The order of the low levels of He₄H₂⁸⁺ (centred trigonal bipyramid, R = 1.25 bohr)

Two electrons move in the continuum around fixed nuclei: H(1) and H(2) are the poles of a trigonal bipyramid and He(2), He(3) and He(4) its equator, all at a distance R from He(1) at its centre, where R = 1.25. In atomic units Ĥ = h₁ + h₂ + 1/r₁₂, with h = −∇²/2 − 2/r_He(1) − 1/r_H(1) − 1/r_H(2) − 2/r_He(2) − 2/r_He(3) − 2/r_He(4). Energies omit the nuclear repulsion, 2·2/1.25 + 3·4/1.25 + 6·2/1.7678 + 3·4/2.1651 + 1/2.5 ≈ 25.531. The point group is D3h, with He(1) at (0, 0, 0), H(1) at (0, 0, 1.25) and He(2) at (1.25, 0, 0) and the others placed by symmetry. Levels are numbered 1¹A₁′, 2¹A₁′, … in each sector. How much of their order can be proved?

Bounds are rounded outwards (lower ones down, upper ones up). Gaps come from the printed numbers.

The states of h below −2.75 are counted by the eigenvalues above 1 of its Birman–Schwinger kernel. Expanding that in 1710 Sturmians, with a bound on the rest, shows that eigenvalue number 22 is at most 0.973, so there are only 21: 5×a₁′ + 4×e′ + 3×a₂″ + 2×e″ + a₂′. Gaussian orbitals |i⟩ approximate those, and a₁′ + e′ more allow for correlation. Bounds on their residuals prove h ≥ Σ eᵢ|i⟩⟨i| − 2.75(1 − P), where P projects on all 24. These are the main ones used below, with their radius about the centre of charge, their mean inverse distance from each kind of centre (which shows where they sit) and their e:

orbital | √⟨r²⟩ | ⟨1/r_He(1)⟩ | ⟨1/r_H(1)⟩ | ⟨1/r_He(2)⟩ | e
1a₁′ | 0.795 | 2.06 | 0.78 | 0.84 | −8.402
1e′ | 1.28 | 0.91 | 0.61 | 1.05 | −6.542
1a₂″ | 1.26 | 0.98 | 1.00 | 0.64 | −5.729
2a₁′ | 1.39 | 1.27 | 0.60 | 1.00 | −5.643
3a₁′ | 1.6 | 0.86 | 1.03 | 0.59 | −4.648
2e′ | 1.5 | 0.81 | 0.58 | 0.75 | −4.486
1e″ | 1.7 | 0.69 | 0.63 | 0.61 | −4.022

Without repulsion a configuration has its bare energy, the sum of its e. A state with an electron outside P is only known to lie above −8.402 − 2.75 = −11.152, a ceiling on every bound from these orbitals. Bazley's projection restores part of the repulsion: by Cauchy–Schwarz, 1/r₁₂ is at least the operator that is (Q r₁₂ Q)⁻¹ on a set Q of configurations and 0 elsewhere, so that replacement lowers every level. Here Q holds all 576 products, and the true Ĥ in the same space gives upper bounds (51 s). Each gap is relative to the level's distance below the one-electron ion at −8.399.

level | leading configuration (uncertified) | its bare energy | lower | upper | gap
1¹A₁′ | (1a₁′)² 97% | −8.402 − 8.402 = −16.804 | −15.689 | −15.593 | 1.3%
1³E′ | 1a₁′ 1e′ 99% | −8.402 − 6.542 = −14.944 | −14.253 | −14.225 | 0.48%
1¹E′ | 1a₁′ 1e′ 97% | −8.402 − 6.542 = −14.944 | −14.079 | −14.000 | 1.4%
1³A₂″ | 1a₁′ 1a₂″ 99% | −8.402 − 5.729 = −14.131 | −13.417 | −13.381 | 0.72%
1³A₁′ | 1a₁′ 2a₁′ over 99% | −8.402 − 5.643 = −14.045 | −13.357 | −13.308 | 1.0%
1¹A₂″ | 1a₁′ 1a₂″ 97% | −8.402 − 5.729 = −14.131 | −13.274 | −13.176 | 2.1%
2¹A₁′ | 1a₁′ 2a₁′ 88% | −8.402 − 5.643 = −14.045 | −13.192 | −13.044 | 3.2%
1³A₂′ | (1e′)² over 99% | −6.542 − 6.542 = −13.084 | −12.534 | −12.518 | 0.39%
2¹E′ | (1e′)² 81% | −6.542 − 6.542 = −13.084 | −12.415 | −12.366 | 1.2%
2³A₁′ | 1a₁′ 3a₁′ over 99% | −8.402 − 4.648 = −13.050 | −12.406 | −12.373 | 0.83%
3¹A₁′ | 1a₁′ 3a₁′ 91% | −8.402 − 4.648 = −13.050 | −12.351 | −12.291 | 1.5%
2³E′ | 1a₁′ 2e′ 99% | −8.402 − 4.486 = −12.888 | −12.227 | −12.184 | 1.1%
4¹A₁′ | (1e′)² 87% | −6.542 − 6.542 = −13.084 | −12.155 | −12.021 | 3.7%
3¹E′ | 1a₁′ 2e′ 84% | −8.402 − 4.486 = −12.888 | −12.154 | −12.080 | 2.0%
1¹E″ | 1a₁′ 1e″ 75% | −8.402 − 4.022 = −12.424 | −11.855 | −11.805 | 1.5%
1³E″ | 1a₁′ 1e″ 98% | −8.402 − 4.022 = −12.424 | −11.839 | −11.773 | 2.0%
2³E″ | 1e′ 1a₂″ 98% | −6.542 − 5.729 = −12.271 | −11.650 | −11.618 | 0.99%
3³E′ | 1e′ 2a₁′ 98% | −6.542 − 5.643 = −12.185 | −11.633 | −11.592 | 1.3%
2¹E″ | 1e′ 1a₂″ 74% | −6.542 − 5.729 = −12.271 | −11.595 | −11.505 | 2.9%

The same calculation puts every other level at −11.376 or above, so exactly 5·1 + 5·2 + 4·3 + 5·6 = 57 states lie lower, counting each level's spin and spatial degeneracy. The proved order is 1¹A₁′ < 1³E′ < 1¹E′ < 1³A₂″ < 1³A₁′ < {1¹A₂″, 2¹A₁′} < 1³A₂′ < {2¹E′, 2³A₁′} < 3¹A₁′ < 2³E′ < {4¹A₁′, 3¹E′} < {1¹E″, 1³E″} < {2³E″, 3³E′, 2¹E″}, with chains of overlapping enclosures in braces. Within braces, 2³E″ lies below 2¹E″. Repulsion puts 2³E′ below 4¹A₁′, although 1a₁′ 2e′ starts 0.196 above (1e′)².

Separate Temple–Lehmann bounds with correlated Gaussians narrow 1¹A₁′ to [−15.60547, −15.60444], 1³E′ to [−14.23007, −14.22786] and 1¹E′ to [−14.01637, −14.01232].

Where one configuration makes up at least half of both a triplet and a singlet of the same symmetry, the best of these enclosures test Hund's rule. The means are those of the pure configuration in each spin:

configuration | levels | ⟨r₁₂⟩ | ⟨1/r₁₂⟩ | singlet − triplet | lower level
1a₁′ 1e′ | 1³E′, 1¹E′ | 1.56, 1.26 | 0.731, 1.01 | [0.21149, 0.21775] | triplet
1a₁′ 1a₂″ | 1³A₂″, 1¹A₂″ | 1.50, 1.27 | 0.765, 1.00 | [0.107, 0.241] | triplet
1a₁′ 2a₁′ | 1³A₁′, 2¹A₁′ | 1.52, 1.42 | 0.742, 1.07 | [0.116, 0.313] | triplet
1a₁′ 3a₁′ | 2³A₁′, 3¹A₁′ | 1.65, 1.62 | 0.687, 0.794 | [0.022, 0.115] | triplet
1a₁′ 2e′ | 2³E′, 3¹E′ | 1.61, 1.56 | 0.716, 0.820 | [0.030, 0.147] | triplet
1a₁′ 1e″ | 1³E″, 1¹E″ | 1.76, 1.74 | 0.653, 0.699 | [−0.082, 0.034] | undecided
1e′ 1a₂″ | 2³E″, 2¹E″ | 1.71, 1.69 | 0.662, 0.713 | [0.023, 0.145] | triplet